The magnetization curve of the spin-(1, ½, 1) Heisenberg double comb

Each cell n ∈ ℤ has spins aₙ, bₙ and cₙ of lengths 1, ½ and 1 (ħ = 1), and

H = H₀ − h Sᶻ_total, with H₀ = Σₙ [bₙ·bₙ₊₁ + 0.5 (aₙ·bₙ + bₙ·cₙ)].

Bound M, the ground state's Sᶻ per cell, for h ≥ 0.

Bounds on energies, M and h are rounded outwards (lower ones down, upper ones up). Widths come from the printed bounds.

Let e(h) be the ground-state energy per cell. At h = 3, the translates of

K = b₁·b₂ + 0.5 a₂·b₂ + 0.5 b₁·c₁ − 3 aᶻ₂ − 1.5 bᶻ₁ − 1.5 bᶻ₂ − 3 cᶻ₁

add up to H. The lowest sectors of K begin at −1.781 for total Sᶻ = 0 (10 states), −4.950 for 1 (8), −(43 + √129)/8 ≈ −6.795 for 2 (4) and −6.75 for 3 (1). So e(3) ≥ −6.795.

Below, L ≤ e comes in the same way from clusters of up to seven spins, with the best added operator that cancels between translates. These are separate certificates, which are not printed, and L(3) = −6.78 improves on the bound from K. A matrix-product state with ⟨H₀⟩ ≤ ε and magnetization m (both rounded safely) gives e ≤ U = ε − hm, rounded up. Reversing all spins shows that M ≥ 0 for h > 0. A ground state at h is a trial state at h′, so (h′ − h)M ≤ U(h) − L(h′), and the best h′ on each side gives the last column. A cluster certificate proves M = 2.5 for h > 3.089.

h | ε | m | U | L | proved M
0 | −0.9656 | 0 | −0.9656 | −1.00001 | within ±1.07
0.25 | −0.8248 | 1.4833 | −1.1956 | −1.233 | 0.78 to 1.83
0.5 | −0.733 | 1.715 | −1.5905 | −1.657 | 1.43 to 1.98
0.75 | −0.6409 | 1.8666 | −2.0408 | −2.108 | 1.61 to 2.05
1 | −0.5765 | 1.9411 | −2.5176 | −2.58 | 1.72 to 2.10
1.25 | −0.5228 | 1.9891 | −3.0091 | −3.07 | 1.80 to 2.15
1.5 | −0.4695 | 2.028 | −3.5115 | −3.572 | 1.87 to 2.18
1.75 | −0.4074 | 2.0662 | −4.0232 | −4.088 | 1.92 to 2.21
2 | −0.3322 | 2.1063 | −4.5448 | −4.618 | 1.96 to 2.24
2.25 | −0.2383 | 2.1504 | −5.0767 | −5.158 | 2.00 to 2.28
2.5 | −0.1159 | 2.2018 | −5.6204 | −5.699 | 2.04 to 2.32
2.75 | 0.0564 | 2.2673 | −6.1786 | −6.239 | 2.09 to 2.40
3 | 0.3679 | 2.3751 | −6.7574 | −6.78 | 2.13 to 2.48
3.25 | 0.75 | 2.5 | −7.375 | −7.375 | 2.5

The trial magnetization rises at every step of this grid until it saturates.

At h = 1.5, the rows 0.75 and 3 give (−2.108 + 3.5115)/0.75 ≤ M ≤ (−3.5115 + 6.78)/1.5. That interval depends on the cluster (a run of sites in the order a₁, b₁, c₁, a₂, …) as follows.

best of up to three clusters of each length, by the sum of both L | L(0.75) | L(3) | M(1.5) | width, as a part of saturation | time
b₁…b₂ | −2.324 | −6.795 | 1.58 to 2.19 | 24% | 0.1 s
a₁…b₂ | −2.309 | −6.795 | 1.60 to 2.19 | 24% | 0.2 s
a₁…c₂ | −2.295 | −6.795 | 1.62 to 2.19 | 23% | 0.5 s
first table (up to 7 spins) | −2.108 | −6.78 | 1.87 to 2.18 | 12% | 2 s

The rounded table can't prove an exactly flat plateau, but it limits how wide one can be. A state of magnetization M has ⟨H₀⟩ ≥ L + hM for every row of the first table. To be a ground state it must lie at or below every trial energy, which is possible only between the fields listed here for chosen values of M.

M | ⟨H₀⟩ ≥ | lowest h | highest h
1/2 | −1.00001 | 0 | (−0.8248 + 1.00001)/(1.4833 − 0.5) ≤ 0.18
3/2 | −0.858 | (−0.858 + 0.9656)/1.5 ≥ 0.07 | (−0.733 + 0.858)/(1.715 − 1.5) ≤ 0.59